# Anderson's bound from overlapping clusters, with boundary terms: 5 electrons in 5 orbitals of H₃C···H···CN with H1 1.09 Å from C2 and 2.35 Å from C6

The reacting complex H₃C···H···CN, with H1 1.09 Å from C2 and 2.35 Å from C6, in a straight line. Bond lengths in Å: C6–N 1.14. We keep 5 electrons in 5 atom-centred combinations of ROHF/cc-pVDZ orbitals of the doublet, and freeze the other 18. They are 1 = s(H1), 2 = sp(C2→H1), 3 = p(C6), 4 = p(N), 5 = sp(C6). Only the Coulomb integrals (pp|qq) and the larger exchange integrals (pq|pq) are kept, and the mean field of the others is included in h. Off-diagonal elements of h that are smaller than 40 millihartree are dropped.

H = Σ h_pq E_pq + ½ Σ (pq|rs) (E_pq E_rs − δ_qr E_ps), where E_pq = a†_p↑ a_q↑ + a†_p↓ a_q↓. It is defined by these rounded integrals, in units of 5 millihartree, with h_pq = h_qp and (pq|rs) = (qp|rs) = (rs|pq). Any others are zero.
h11 = −307, h22 = −284, h33 = −344, h44 = −308, h55 = −398, h12 = −80, h15 = −17, h34 = −40
(11|11) = 164, (11|22) = 99, (11|33) = 46, (11|44) = 31, (11|55) = 56, (22|22) = 156, (22|33) = 33, (22|44) = 24, (22|55) = 37, (33|33) = 127, (33|44) = 77, (33|55) = 113, (44|44) = 151, (44|55) = 70, (55|55) = 133
(35|35) = 12

Proved bounds are rounded outwards, and the gaps between them come from the printed numbers. Means, estimates and other approximate numbers below are rounded one at a time, so a list of them can miss its exact total in the last digit, and one that shows as zero may just be small. The bounds and gains that are used to compare choices come from unrounded coefficients, so a proof with rounded ones can differ from them. Choices that are combined are tuned again together, so their gains do not simply add.

The aim is to bound the lowest energy E of 5 electrons from below. If H is a sum of terms H_c on small clusters, and each has the lowest level e_c, then every H_c − e_c is a sum of squares, and E ≥ Σ e_c. Let z1 = E_11 − 1 be the excess of electrons in orbital 1, S1 its spin, T12 = E_12 + E_21 a hop and P12 = (E_12² + E_21²)/2 a pair hop, and so on.

## A trial state

For an upper bound use a Gutzwiller state ψ. Start from the determinant with these molecular orbitals, given as unnormalized combinations of orbitals 1 to 5:
two electrons in each of (8, 10, 0, 0, 3) and (0, 0, 9, 10, 0)
one up electron in (−1, −2, 0, 0, 10)
Expand it in occupations of the original orbitals, and multiply each term by g_p for every doubly occupied p, with g = (0.95, 0.7, 0.7, 0.7, 0.5).
Summing exactly over its determinants gives ⟨z⟩ ≈ (−0.07, 0.06, −0.07, 0.07, 0.02) and E ≤ −1251.52.

## Making H short-ranged

Choose a few clusters so that every hop and exchange integral lies in one, preferring those whose couplings are strong and share an orbital: A = {1, 2, 5}, B = {1, 3, 5} and C = {3, 4, 5}. We allow at most four clusters of three orbitals, and stop sooner if an extra one would add little in that respect.
In terms of the z, H has the constant −1061, the linear terms 7 z1 − 13 z2 − 17.5 z3 − 30.5 z4 − 61.5 z5, and the repulsion ½ Σ J_pq z_p z_q, with J_pq = (pp|qq) − ½ (pq|pq) for p ≠ q and J_pp = (pp|pp). An exchange integral also contributes (pq|pq)(P_pq − 2 S_p·S_q). The repulsion reaches beyond the clusters, so split it into a part that fits inside them and a long-ranged part W(z) that is a sum of squares when the charges add up to zero. The more is kept inside, the less is lost with W. Tuned numerically for clusters that share each term equally, and rounded, the part inside is
18.6 z1² + 32.7 z2² + 22.9 z3² + 49.5 z4² + 46.2 z5² − 9 z1 z2 + 6.6 z1 z3 + 3.8 z1 z5 − 5.1 z2 z5 + 10.7 z3 z4 + 52.1 z3 z5 + 27.9 z4 z5
Exact elimination shows that the rest, W, is nonnegative for charges that add up to zero. So W(z − m) ≥ 0 for m = (−0.1, 0.1, −0.1, 0.1, 0), which is near ⟨z⟩ and has the same sum as z. Dropping that square leaves W(z) − W(z − m), which has at most a constant and terms that are linear in z. Since Σ z = 0, we can also take a tuned chemical potential μ = −16.6 from every linear term and put it in the constant, which matters because the number of electrons in a cluster is not fixed. Then
H ≥ −1061.004 + 20.88 z1 + 0.96 z2 − 3.03 z3 − 16.03 z4 − 47.19 z5 + 18.6 z1² + 32.7 z2² + 22.9 z3² + 49.5 z4² + 46.2 z5² − 9 z1 z2 + 6.6 z1 z3 + 3.8 z1 z5 − 5.1 z2 z5 + 10.7 z3 z4 + 52.1 z3 z5 + 27.9 z4 z5 − 80 T12 − 17 T15 − 40 T34 − 24 S3·S5 + 12 P35

## Equal shares

Divide each term about equally among the clusters that contain it:
HA = 10.4 z1 + 0.96 z2 − 15.7 z5 + 9.3 z1² + 32.7 z2² + 15.4 z5² − 9 z1 z2 − 80 T12 + 1.9 z1 z5 − 8.5 T15 − 5.1 z2 z5
HB = 10.48 z1 − 1.5 z3 − 15.7 z5 + 9.3 z1² + 11.4 z3² + 15.4 z5² + 6.6 z1 z3 + 1.9 z1 z5 − 8.5 T15 + 26.1 z3 z5 − 12 S3·S5 + 6 P35
HC = −1.53 z3 − 16.03 z4 − 15.79 z5 + 11.5 z3² + 49.5 z4² + 15.4 z5² + 10.7 z3 z4 − 40 T34 + 26 z3 z5 − 12 S3·S5 + 6 P35 + 27.9 z4 z5

| cluster | lowest level, rounded down, with its three best numbers of electrons |
| --- | --- |
| A | −107.21 with 2 (singlet); −137.54 with 3 (doublet); −138.35 with 4 (singlet) |
| B | −16.56 with 2 (singlet); −16.51 with 3 (doublet); −3.81 with 4 (triplet) |
| C | −28.46 with 2 (singlet); −59.65 with 3 (doublet); −59.7 with 4 (singlet) |

So E ≥ −1061.004 − 138.35 − 16.56 − 59.7 = −1275.614.

## Where the clusters disagree

The bound can be low because we dropped a square, or because the separate ground states of the clusters fail to fit together into one state of all the electrons. To fit, they must at least agree about the orbitals that they share. We compare seven types of operator on those orbitals: charges, squared charges, products of charges, hops, spin couplings, pair hops and hops times charges, by which we mean (z_p + z_q) T_pq. Here are the means in those ground states, for up to three operators of each type, on which they differ most.

| operator | in each cluster | in ψ |
| --- | --- | --- |
| z1 | −0.07 in A, −0.85 in B | −0.07 |
| z3 | −0.91 in B, −0.08 in C | −0.07 |
| z5 | 0.99 in A, 0.76 in B, 1.00 in C | 0.02 |
| z1² | 0.43 in A, 0.85 in B | 0.41 |
| z3² | 1.00 in B, 0.36 in C | 0.33 |
| z5² | 0.99 in A, 0.85 in B, 1.00 in C | 0.02 |
| z1 z5 | −0.08 in A, −0.76 in B | −0.01 |
| T15 | 0.22 in A, 1.03 in B | 0.24 |
| S1·S5 | 0.00 in A, −0.11 in B | −0.01 |
| P15 | 0.00 in A, 0.08 in B | 0.01 |
| (z1 + z5) T15 | 0.11 in A, 0.00 in B | 0.04 |
| z3 z5 | −0.85 in B, −0.08 in C | 0.00 |
| P35 | −0.38 in B, −0.03 in C | 0.00 |

Adding x times an operator to one cluster and taking it from another leaves the sum unchanged. To first order it raises the bound by x times the difference of the means, so it should be added where its mean is larger. But that holds only until another level of a cluster becomes its lowest, which can be almost at once, as tuning μ tends to leave two levels nearly tied. So the means are only a guide. Even operators that aren't in H can be moved.

Here is the bound when some types of operator may be moved in the best way, with μ and the split of the repulsion tuned again each time (computed, not proved). With exactly equal shares it is about −1275.34, and all the types together would give about −1254.53. To find which of them matter, add them one at a time, best first. Stop at four, or once all the rest would gain less than 1 millihartree or 8% of the remaining gap to the upper bound. Besides rounding, two things can make a proof fall short of these bounds: its tuning favours small coefficients, and leaves W a safety margin.

Alone: charges, −1263.73; squared charges, −1266.18; products of charges, −1262.85; hops, −1273.14; spin couplings, −1274.10; pair hops, −1273.72; hops times charges, −1275.33. Take the products of charges.

Adding next: charges, −1261.37; squared charges, −1261.56; hops, −1261.30; spin couplings, −1259.83; pair hops, −1262.58; hops times charges, −1262.26. Take the spin couplings.

Adding next: charges, −1257.41; squared charges, −1259.12; hops, −1259.56; pair hops, −1259.75; hops times charges, −1259.29. Take the charges.

Adding next: squared charges, −1255.39; hops, −1255.79; pair hops, −1257.25; hops times charges, −1257.38. Take the squared charges.

## A second bound

Tuned again for that choice, and rounded, the part inside is
85 z1² + 88 z2² + 20.5 z3² + 41.5 z4² + 40.1 z5² + 112 z1 z2 + 6 z1 z3 + 32.6 z1 z5 + 20.6 z2 z5 + 37.6 z3 z5 + 9.6 z4 z5
Exact elimination shows that the new W is also nonnegative for charges that add up to zero. With the same m, and μ = −40.4,
H ≥ −1061 + 45.8 z1 + 25.8 z2 + 21.3 z3 + 8.3 z4 − 22.7 z5 + 85 z1² + 88 z2² + 20.5 z3² + 41.5 z4² + 40.1 z5² + 112 z1 z2 + 6 z1 z3 + 32.6 z1 z5 + 20.6 z2 z5 + 37.6 z3 z5 + 9.6 z4 z5 − 80 T12 − 17 T15 − 40 T34 − 24 S3·S5 + 12 P35

Letting the products of charges, spin couplings, charges and squared charges move, and rounding, gives
HA = 40.6 z1 + 25.8 z2 + 1.8 z5 + 80.3 z1² + 88 z2² + 1.7 z5² + 112 z1 z2 − 80 T12 + 50.5 z1 z5 − 8.5 T15 + 6.5 S1·S5 + 20.6 z2 z5
HB = 5.2 z1 + 3.2 z3 − 26.2 z5 + 4.7 z1² + 3.2 z3² + 36.6 z5² + 6 z1 z3 − 17.9 z1 z5 − 8.5 T15 − 6.5 S1·S5 − 2.2 z3 z5 + 6 P35
HC = 18.1 z3 + 8.3 z4 + 1.7 z5 + 17.3 z3² + 41.5 z4² + 1.8 z5² − 40 T34 + 39.8 z3 z5 − 24 S3·S5 + 6 P35 + 9.6 z4 z5

| cluster | lowest level, rounded down, with its three best numbers of electrons |
| --- | --- |
| A | −135.65 with 2 (singlet); −135.63 with 3 (doublet); −135.64 with 4 (singlet) |
| B | −1.63 with 2 (triplet); −1.68 with 3 (doublet); −1.81 with 4 (singlet) |
| C | −57.12 with 2 (singlet); −57.16 with 3 (doublet); −57.09 with 4 (singlet) |

So E ≥ −1061 − 135.65 − 1.81 − 57.16 = −1255.62.

The lower bound is at most 4.10 below the upper bound. Evaluating each nonnegative part in ψ shows where that slack lies.

| part | slack |
| --- | --- |
| the dropped square W(z − m) | 0.00 |
| cluster A, above its lowest level | 0.27 |
| cluster B, above its lowest level | 2.73 |
| cluster C, above its lowest level | 1.10 |

## Result

So −1255.62 ≤ E ≤ −1251.52 is proved for this Hamiltonian. The window is 4.10 wide (about 20 millihartree). Diagonalizing in floating point gives E ≈ −1252.73, which isn't part of the proof.

# The same method for 5 electrons in 5 orbitals of H₃C···H···CN with H1 1.48 Å from C2 and 1.18 Å from C6

The reacting complex H₃C···H···CN, with H1 1.48 Å from C2 and 1.18 Å from C6, in a straight line. Bond lengths in Å: C6–N 1.14. We keep 5 electrons in 5 atom-centred combinations of ROHF/cc-pVDZ orbitals of the doublet, and freeze the other 18. They are 1 = s(H1), 2 = sp(C6→H1), 3 = p(C6), 4 = p(N), 5 = sp(C2). Only the Coulomb integrals (pp|qq) and the larger exchange integrals (pq|pq) are kept, and the mean field of the others is included in h.

H = Σ h_pq E_pq + ½ Σ (pq|rs) (E_pq E_rs − δ_qr E_ps), where E_pq = a†_p↑ a_q↑ + a†_p↓ a_q↓. It is defined by these rounded integrals, in units of 5 millihartree, with h_pq = h_qp and (pq|rs) = (qp|rs) = (rs|pq). Any others are zero.
h11 = −375, h22 = −458, h33 = −396, h44 = −320, h55 = −285, h12 = −82, h15 = −56, h25 = 14, h34 = −40
(11|11) = 177, (11|22) = 103, (11|33) = 76, (11|44) = 44, (11|55) = 83, (22|22) = 162, (22|33) = 123, (22|44) = 66, (22|55) = 51, (33|33) = 125, (33|44) = 77, (33|55) = 43, (44|44) = 150, (44|55) = 30, (55|55) = 131
(23|23) = 16

The aim is to bound the lowest energy E of 5 electrons from below.

## A trial state

For an upper bound use a Gutzwiller state ψ. Start from the determinant with these molecular orbitals, given as unnormalized combinations of orbitals 1 to 5:
two electrons in each of (7, 10, 0, 0, 4) and (0, 0, 9, 10, 0)
one up electron in (3, −10, 0, 0, 20)
Expand it in occupations of the original orbitals, and multiply each term by g_p for every doubly occupied p, with g = (1, 0.7, 0.7, 0.7, 0.6).
Summing exactly over its determinants gives ⟨z⟩ ≈ (−0.19, 0.25, −0.07, 0.07, −0.06) and E ≤ −1366.88.

## Making H short-ranged

Choose a few clusters so that every hop and exchange integral lies in one, preferring those whose couplings are strong and share an orbital: A = {1, 2, 3}, B = {1, 2, 5} and C = {2, 3, 4}. We allow at most four clusters of three orbitals, and stop sooner if an extra one would add little in that respect.
In terms of the z, H has the constant −1146, the linear terms 19.5 z1 − 42 z2 − 22.5 z3 − 28 z4 − 12.5 z5, and the repulsion ½ Σ J_pq z_p z_q, with J_pq = (pp|qq) − ½ (pq|pq) for p ≠ q and J_pp = (pp|pp). An exchange integral also contributes (pq|pq)(P_pq − 2 S_p·S_q). The repulsion reaches beyond the clusters, so split it into a part that fits inside them and a long-ranged part W(z) that is a sum of squares when the charges add up to zero. Tuned numerically for clusters that share each term equally, and rounded, the part inside is
40.8 z1² + 28.5 z2² + 12.2 z3² + 38.9 z4² + 55.2 z5² + 2.9 z1 z2 + 19.7 z1 z3 + 30.2 z1 z5 + 51.6 z2 z3 + 15 z2 z4 − 7.4 z2 z5 − 9.3 z3 z4
Exact elimination shows that the rest, W, is nonnegative for charges that add up to zero. So W(z − m) ≥ 0 for m = (−0.2, 0.3, −0.1, 0.1, −0.1), which is near ⟨z⟩ and has the same sum as z. Dropping that square leaves W(z) − W(z − m), which has at most a constant and terms that are linear in z. Since Σ z = 0, we can also take a tuned chemical potential μ = −28.9 from every linear term and put it in the constant, which matters because the number of electrons in a cluster is not fixed. Then
H ≥ −1146.039 + 52.84 z1 − 8.7 z2 + 8.43 z3 + 2.99 z4 + 20 z5 + 40.8 z1² + 28.5 z2² + 12.2 z3² + 38.9 z4² + 55.2 z5² + 2.9 z1 z2 + 19.7 z1 z3 + 30.2 z1 z5 + 51.6 z2 z3 + 15 z2 z4 − 7.4 z2 z5 − 9.3 z3 z4 − 82 T12 − 56 T15 − 32 S2·S3 + 16 P23 + 14 T25 − 40 T34

## Equal shares

Divide each term about equally among the clusters that contain it:
HA = 26.4 z1 − 2.9 z2 + 4.2 z3 + 20.4 z1² + 9.5 z2² + 6.1 z3² + 1.4 z1 z2 − 41 T12 + 19.7 z1 z3 + 25.8 z2 z3 − 16 S2·S3 + 8 P23
HB = 26.44 z1 − 2.9 z2 + 20 z5 + 20.4 z1² + 9.5 z2² + 55.2 z5² + 1.5 z1 z2 − 41 T12 + 30.2 z1 z5 − 56 T15 − 7.4 z2 z5 + 14 T25
HC = −2.9 z2 + 4.23 z3 + 2.99 z4 + 9.5 z2² + 6.1 z3² + 38.9 z4² + 25.8 z2 z3 − 16 S2·S3 + 8 P23 + 15 z2 z4 − 9.3 z3 z4 − 40 T34

| cluster | lowest level, rounded down, with its three best numbers of electrons |
| --- | --- |
| A | −72.91 with 2 (singlet); −72.93 with 3 (doublet); −61.07 with 4 (singlet) |
| B | −97.53 with 2 (singlet); −114.76 with 3 (doublet); −114.78 with 4 (singlet) |
| C | −45.54 with 2 (singlet); −57.82 with 3 (doublet); −51.38 with 4 (singlet) |

So E ≥ −1146.039 − 72.93 − 114.78 − 57.82 = −1391.569.

## Where the clusters disagree

The bound can be low because we dropped a square, or because the separate ground states of the clusters fail to fit together into one state of all the electrons. Here are the means in those ground states, for up to three operators of each type, on which they differ most.

| operator | in each cluster | in ψ |
| --- | --- | --- |
| z1 | −0.24 in A, 0.00 in B | −0.19 |
| z2 | 0.24 in A, 0.77 in B, 0.00 in C | 0.25 |
| z2² | 0.46 in A, 0.79 in B, 0.00 in C | 0.44 |
| z3² | 0.00 in A, 0.33 in C | 0.33 |
| z1 z2 | −0.46 in A, −0.12 in B | −0.38 |
| T12 | 1.91 in A, 0.95 in B | 1.72 |
| S1·S2 | −0.40 in A, −0.08 in B | −0.33 |
| P12 | 0.39 in A, 0.08 in B | 0.31 |
| (z1 + z2) T12 | 0.00 in A, 0.44 in B | 0.06 |

Here is the bound when some types of operator may be moved in the best way, with μ and the split of the repulsion tuned again each time (computed, not proved). With exactly equal shares it is about −1391.50, and all the types together would give about −1371.40.

Alone: charges, −1383.56; squared charges, −1387.06; products of charges, −1384.20; hops, −1378.52; spin couplings, −1382.91; pair hops, −1385.77; hops times charges, −1387.11. Take the hops.

Adding next: charges, −1374.98; squared charges, −1378.17; products of charges, −1378.15; spin couplings, −1377.86; pair hops, −1377.10; hops times charges, −1378.08. Take the charges.

Adding next: squared charges, −1372.39; products of charges, −1373.67; spin couplings, −1373.99; pair hops, −1373.73; hops times charges, −1374.90. Take the squared charges.

Adding next: products of charges, −1372.37; spin couplings, −1371.78; pair hops, −1371.97; hops times charges, −1372.37. Take the spin couplings.

## A second bound

Tuned again for that choice, and rounded, the part inside is
68.9 z1² + 29.2 z2² + 17.4 z3² + 43 z4² + 59.9 z5² + 31.7 z1 z2 + 19 z1 z3 + 57.8 z1 z5 + 25.7 z2 z3 − 10.3 z2 z4 − 6.3 z2 z5
Exact elimination shows that the new W is also nonnegative for charges that add up to zero. With the same m, and μ = −18.9,
H ≥ −1146.01 + 48.13 z1 − 13.31 z2 + 6.17 z3 + 0.69 z4 + 16.13 z5 + 68.9 z1² + 29.2 z2² + 17.4 z3² + 43 z4² + 59.9 z5² + 31.7 z1 z2 + 19 z1 z3 + 57.8 z1 z5 + 25.7 z2 z3 − 10.3 z2 z4 − 6.3 z2 z5 − 82 T12 − 56 T15 − 32 S2·S3 + 16 P23 + 14 T25 − 40 T34

Letting the hops, charges, squared charges and spin couplings move, and rounding, gives
HA = 6.7 z1 − 13.2 z2 + 1.3 z3 + 28.5 z1² + 47.6 z2² + 0.3 z3² + 15.8 z1 z2 − 28.5 T12 − 47.1 S1·S2 + 19 z1 z3 + 12.8 z2 z3 − 0.6 S2·S3 + 8 P23
HB = 41.43 z1 − 0.6 z2 + 16.13 z5 + 40.4 z1² − 18.3 z2² + 59.9 z5² + 15.9 z1 z2 − 53.5 T12 + 47.1 S1·S2 + 57.8 z1 z5 − 56 T15 − 6.3 z2 z5 + 14 T25
HC = 0.49 z2 + 4.87 z3 + 0.69 z4 − 0.1 z2² + 17.1 z3² + 43 z4² + 12.9 z2 z3 − 31.4 S2·S3 + 8 P23 − 10.3 z2 z4 − 40 T34

| cluster | lowest level, rounded down, with its three best numbers of electrons |
| --- | --- |
| A | −12.81 with 2 (singlet); −12.77 with 3 (doublet); −12.79 with 4 (singlet) |
| B | −135.17 with 2 (singlet); −155.91 with 3 (doublet); −155.92 with 4 (singlet) |
| C | −57.15 with 2 (singlet); −57.18 with 3 (doublet); −57.28 with 4 (singlet) |

So E ≥ −1146.01 − 12.81 − 155.92 − 57.28 = −1372.02.

The lower bound is at most 5.14 below the upper bound.

| part | slack |
| --- | --- |
| the dropped square W(z − m) | 0.07 |
| cluster A, above its lowest level | 2.99 |
| cluster B, above its lowest level | 0.39 |
| cluster C, above its lowest level | 1.69 |

## Result

So −1372.02 ≤ E ≤ −1366.88 is proved for this Hamiltonian. The window is 5.14 wide (about 26 millihartree). Diagonalizing in floating point gives E ≈ −1367.74, which isn't part of the proof.

# The same method for 5 electrons in 5 orbitals of H₃C···H···CN with H1 2.37 Å from C2 and 1.07 Å from C6

The reacting complex H₃C···H···CN, with H1 2.37 Å from C2 and 1.07 Å from C6, in a straight line. Bond lengths in Å: C6–N 1.14. We keep 5 electrons in 5 atom-centred combinations of ROHF/cc-pVDZ orbitals of the doublet, and freeze the other 18. They are 1 = s(H1), 2 = sp(C6→H1), 3 = p(C6), 4 = p(N), 5 = sp(C2). Only the Coulomb integrals (pp|qq) and the larger exchange integrals (pq|pq) are kept, and the mean field of the others is included in h.

H = Σ h_pq E_pq + ½ Σ (pq|rs) (E_pq E_rs − δ_qr E_ps), where E_pq = a†_p↑ a_q↑ + a†_p↓ a_q↓. It is defined by these rounded integrals, in units of 5 millihartree, with h_pq = h_qp and (pq|rs) = (qp|rs) = (rs|pq). Any others are zero.
h11 = −355, h22 = −452, h33 = −393, h44 = −317, h55 = −237, h12 = −89, h15 = −20, h25 = 11, h34 = −40
(11|11) = 166, (11|22) = 105, (11|33) = 77, (11|44) = 45, (11|55) = 55, (22|22) = 170, (22|33) = 126, (22|44) = 67, (22|55) = 38, (33|33) = 125, (33|44) = 77, (33|55) = 34, (44|44) = 151, (44|55) = 25, (55|55) = 118
(23|23) = 16

The aim is to bound the lowest energy E of 5 electrons from below.

## A trial state

For an upper bound use a Gutzwiller state ψ. Start from the determinant with these molecular orbitals, given as unnormalized combinations of orbitals 1 to 5:
two electrons in each of (15, 20, 0, 0, 1) and (0, 0, 19, 20, 0)
one up electron in (1, −1, 0, 0, 10)
Expand it in occupations of the original orbitals, and multiply each term by g_p for every doubly occupied p, with g = (0.9, 0.8, 0.7, 0.7, 0.65).
Summing exactly over its determinants gives ⟨z⟩ ≈ (−0.18, 0.20, −0.03, 0.03, −0.02) and E ≤ −1325.15.

## Making H short-ranged

Choose a few clusters so that every hop and exchange integral lies in one, preferring those whose couplings are strong and share an orbital: A = {1, 2, 3}, B = {1, 2, 5} and C = {2, 3, 4}. We allow at most four clusters of three orbitals, and stop sooner if an extra one would add little in that respect.
In terms of the z, H has the constant −1113, the linear terms 10 z1 − 39 z2 − 24.5 z3 − 27.5 z4 − 26 z5, and the repulsion ½ Σ J_pq z_p z_q, with J_pq = (pp|qq) − ½ (pq|pq) for p ≠ q and J_pp = (pp|pp). An exchange integral also contributes (pq|pq)(P_pq − 2 S_p·S_q). The repulsion reaches beyond the clusters, so split it into a part that fits inside them and a long-ranged part W(z) that is a sum of squares when the charges add up to zero. Tuned numerically for clusters that share each term equally, and rounded, the part inside is
38.7 z1² + 18.2 z2² + 26.5 z4² + 32.5 z5² − 6 z1 z2 + 22.9 z1 z3 − 15.7 z1 z5 + 44 z2 z3 + 2 z2 z4 − 55.2 z2 z5 − 34.4 z3 z4
Exact elimination shows that the rest, W, is nonnegative for charges that add up to zero. So W(z − m) ≥ 0 for m = (−0.2, 0.2, 0, 0, 0), which is near ⟨z⟩ and has the same sum as z. Dropping that square leaves W(z) − W(z − m), which has at most a constant and terms that are linear in z. Since Σ z = 0, we can also take a tuned chemical potential μ = −20.5 from every linear term and put it in the constant, which matters because the number of electrons in a cluster is not fixed. Then
H ≥ −1113.004 + 34.98 z1 − 13.98 z2 − 0.02 z3 − 3 z4 − z5 + 38.7 z1² + 18.2 z2² + 26.5 z4² + 32.5 z5² − 6 z1 z2 + 22.9 z1 z3 − 15.7 z1 z5 + 44 z2 z3 + 2 z2 z4 − 55.2 z2 z5 − 34.4 z3 z4 − 89 T12 − 20 T15 − 32 S2·S3 + 16 P23 + 11 T25 − 40 T34

## Equal shares

Divide each term about equally among the clusters that contain it:
HA = 17.5 z1 − 4.7 z2 + 19.4 z1² + 6.1 z2² − 3 z1 z2 − 44.5 T12 + 22.9 z1 z3 + 22 z2 z3 − 16 S2·S3 + 8 P23
HB = 17.48 z1 − 4.7 z2 − z5 + 19.3 z1² + 6.1 z2² + 32.5 z5² − 3 z1 z2 − 44.5 T12 − 15.7 z1 z5 − 20 T15 − 55.2 z2 z5 + 11 T25
HC = −4.58 z2 − 0.02 z3 − 3 z4 + 6 z2² + 26.5 z4² + 22 z2 z3 − 16 S2·S3 + 8 P23 + 2 z2 z4 − 34.4 z3 z4 − 40 T34

| cluster | lowest level, rounded down, with its three best numbers of electrons |
| --- | --- |
| A | −78.17 with 2 (singlet); −78.18 with 3 (doublet); −78.15 with 4 (singlet) |
| B | −54.35 with 2 (singlet); −82.16 with 3 (doublet); −81.06 with 4 (singlet) |
| C | −46.13 with 2 (singlet); −55.69 with 3 (doublet); −55.69 with 4 (singlet) |

So E ≥ −1113.004 − 78.18 − 82.16 − 55.69 = −1329.034.

## Where the clusters disagree

The bound can be low because we dropped a square, or because the separate ground states of the clusters fail to fit together into one state of all the electrons. Here are the means in those ground states, for up to three operators of each type, on which they differ most.

| operator | in each cluster | in ψ |
| --- | --- | --- |
| z2 | 0.18 in A, 0.18 in B, 0.97 in C | 0.20 |
| z3 | 0.00 in A, −0.12 in C | −0.03 |
| z2² | 0.44 in A, 0.44 in B, 1.00 in C | 0.45 |
| z3² | 0.00 in A, 0.36 in C | 0.33 |
| T12 | 1.94 in A, 1.91 in B | 1.92 |
| (z1 + z2) T12 | 0.00 in A, 0.03 in B | 0.02 |
| z2 z3 | 0.00 in A, −0.15 in C | −0.01 |
| S2·S3 | 0.04 in A, 0.00 in C | 0.00 |
| P23 | 0.00 in A, −0.12 in C | 0.00 |

Here is the bound when some types of operator may be moved in the best way, with μ and the split of the repulsion tuned again each time (computed, not proved). With exactly equal shares it is about −1329.00, and all the types together would give about −1326.44.

Alone: charges, −1327.36; squared charges, −1328.74; products of charges, −1328.90; hops, −1328.95; spin couplings, −1328.98; pair hops, −1328.96; hops times charges, −1328.36. Take the charges.

Adding next: squared charges, −1326.70; products of charges, −1326.89; hops, −1327.35; spin couplings, −1327.34; pair hops, −1327.34; hops times charges, −1327.20. Take the squared charges.

Adding next: products of charges, −1326.70; hops, −1326.70; spin couplings, −1326.66; pair hops, −1326.58; hops times charges, −1326.65. Take the pair hops.

## A second bound

Tuned again for that choice, and rounded, the part inside is
34.2 z1² + 28.7 z2² + 26.2 z3² + 48.2 z4² + 32.8 z5² + 23 z1 z3 − 19.8 z1 z5 + 56.4 z2 z3 + 14.4 z2 z4 − 44.3 z2 z5 + 13.5 z3 z4
Exact elimination shows that the new W is also nonnegative for charges that add up to zero. With the same m, and μ = −21.2,
H ≥ −1113.004 + 32.68 z1 − 16.28 z2 − 1.78 z3 − 4.78 z4 − 3.3 z5 + 34.2 z1² + 28.7 z2² + 26.2 z3² + 48.2 z4² + 32.8 z5² + 23 z1 z3 − 19.8 z1 z5 + 56.4 z2 z3 + 14.4 z2 z4 − 44.3 z2 z5 + 13.5 z3 z4 − 89 T12 − 20 T15 − 32 S2·S3 + 16 P23 + 11 T25 − 40 T34

Letting the charges, squared charges and pair hops move, and rounding, gives
HA = −5.8 z1 − 23.4 z2 − 0.9 z3 + 6.3 z1² + 9.6 z2² − 44.5 T12 + 14.2 P12 + 23 z1 z3 + 28.2 z2 z3 − 16 S2·S3 + 4.6 P23
HB = 38.48 z1 + 6.8 z2 − 3.3 z5 + 27.9 z1² + 18.9 z2² + 32.8 z5² − 44.5 T12 − 14.2 P12 − 19.8 z1 z5 − 20 T15 − 44.3 z2 z5 + 11 T25
HC = 0.32 z2 − 0.88 z3 − 4.78 z4 + 0.2 z2² + 26.2 z3² + 48.2 z4² + 28.2 z2 z3 − 16 S2·S3 + 11.4 P23 + 14.4 z2 z4 + 13.5 z3 z4 − 40 T34

| cluster | lowest level, rounded down, with its three best numbers of electrons |
| --- | --- |
| A | −77.2 with 2 (singlet); −77.2 with 3 (doublet); −77.18 with 4 (singlet) |
| B | −53.26 with 2 (singlet); −80.86 with 3 (doublet); −70.41 with 4 (singlet) |
| C | −55.78 with 2 (singlet); −55.71 with 3 (doublet); −55.8 with 4 (singlet) |

So E ≥ −1113.004 − 77.2 − 80.86 − 55.8 = −1326.864.

The lower bound is at most 1.72 below the upper bound.

| part | slack |
| --- | --- |
| the dropped square W(z − m) | 0.08 |
| cluster A, above its lowest level | 0.77 |
| cluster B, above its lowest level | 0.17 |
| cluster C, above its lowest level | 0.69 |
| rounding of the total and of the rows above | 0.01 |

## Result

So, rounding outwards, −1326.87 ≤ E ≤ −1325.15 is proved for this Hamiltonian. The window is 1.72 wide (about 8.6 millihartree). Diagonalizing in floating point gives E ≈ −1325.73, which isn't part of the proof.